Casimir bounds for a Heisenberg magnet on a Möbius ladder of four rungs

Site i has spin sᵢ and spin vector Sᵢ (ħ = 1). Enclose the lowest eigenvalue E₀ of
  H = 4S₁·S₂ + S₁·S₅ + 4S₁·S₈ + 4S₂·S₃ + S₂·S₆ + 4S₃·S₄ + S₃·S₇ + 4S₄·S₅ + S₄·S₈ + 4S₅·S₆ + 4S₆·S₇ + 4S₇·S₈, with all spins 1/2

Bounds are rounded outwards (lower ones down, upper ones up). Percentages come from the rounded numbers as printed.

Giving each term its own lowest eigenvalue, E₀ ≥ −27. Larger blocks can do better, and the addition of angular momenta solves some of them.

If the spins of two groups of sites add up to p ≥ q, the scalar product of their spin vectors is at least −q(p + 1). Allowing stars (a site with some of its neighbours), write H as the sum of the left sides in
  S₁·(S₂ + S₈) ≥ −(1/2)·2 = −1
  3S₂·(S₁ + S₃) ≥ −3·(1/2)·2 = −3
  S₃·(S₂ + S₄ + S₇) ≥ −(1/2)·(5/2) = −5/4
  3S₄·(S₃ + S₅) ≥ −3
  S₅·(S₁ + S₄ + S₆) ≥ −5/4
  2S₆·(S₅ + S₇) ≥ −2·(1/2)·2 = −2
  S₆·(S₂ + S₅ + S₇) ≥ −5/4
  S₇·(S₆ + S₈) ≥ −1
  2S₈·(S₁ + S₇) ≥ −2
  S₈·(S₁ + S₄ + S₇) ≥ −5/4
The shared terms add up: 1 + 3 = 4 for S₁·S₂, S₃·S₄; 1 + 2 + 1 = 4 for S₁·S₈, S₅·S₆, S₇·S₈; 3 + 1 = 4 for S₂·S₃, S₄·S₅; 2 + 1 + 1 = 4 for S₆·S₇. So E₀ ≥ −17. Allowing bipartite blocks (two groups with every bond between them) gains nothing.

For an upper bound, take −2a + 2b + c + d, where a = (1,2)(3,4)(5,6)(7,8), b = (1,8)(2,3)(4,5)(6,7), c = (1,2)(3,4)(5,8)(6,7), d = (1,4)(2,3)(5,6)(7,8) are products of singlets (↑↓ − ↓↑)/√2. Between two of them, Sᵢ·Sⱼ is −3/4 or 3/4 times the overlap if their bonds link i to j in an odd or even number of steps, and otherwise 0. So
  ⟨a|H|a⟩ = (3/4)(−4 − 4 − 4 − 4) = −12
  ⟨a|b⟩ = −1/8, ⟨a|H|b⟩ = (−3/32)(−4 + 1 − 4 − 4 + 1 − 4 + 1 − 4 + 1 − 4 − 4 − 4) = 21/8
  ⟨a|c⟩ = −1/2, ⟨a|H|c⟩ = (−3/8)(−4 − 4 − 4 − 4 − 4) = 15/2
  ⟨a|d⟩ = −1/2, ⟨a|H|d⟩ = (−3/8)(−4 − 4 − 4 − 4 − 4) = 15/2
  ⟨b|H|b⟩ = (3/4)(−4 − 4 − 4 − 4) = −12
  ⟨b|c⟩ = 1/4, ⟨b|H|c⟩ = (3/16)(−4 + 1 − 4 − 4 − 4 − 4 + 1 − 4) = −33/8
  ⟨b|d⟩ = 1/4, ⟨b|H|d⟩ = (3/16)(1 − 4 − 4 − 4 + 1 − 4 − 4 − 4) = −33/8
  ⟨c|H|c⟩ = (3/4)(−4 − 4 − 4) = −9
  ⟨c|d⟩ = 1/4, ⟨c|H|d⟩ = (3/16)(−4 − 4 − 4 − 4 − 4 − 4) = −9/2
  ⟨d|H|d⟩ = (3/4)(−4 − 4 − 4) = −9
and ⟨H⟩ = [4·(−12) − 8·(21/8) − 4·(15/2) − 4·(15/2) + 4·(−12) + 4·(−33/8) + 4·(−33/8) − 9 + 2·(−9/2) − 9]/[4 − 8·(−1/8) − 4·(−1/2) − 4·(−1/2) + 4 + 4·(1/4) + 4·(1/4) + 1 + 2·(1/4) + 1] = −474/35 ≤ −13.5428.

Hence −17 ≤ E₀ ≤ −13.5428, a gap of 26% of the trial energy's depth below the spectrum's mean (at 0). Numerically (uncertified) E₀ ≈ −14.0623, so the lower bound has 85% of the slack.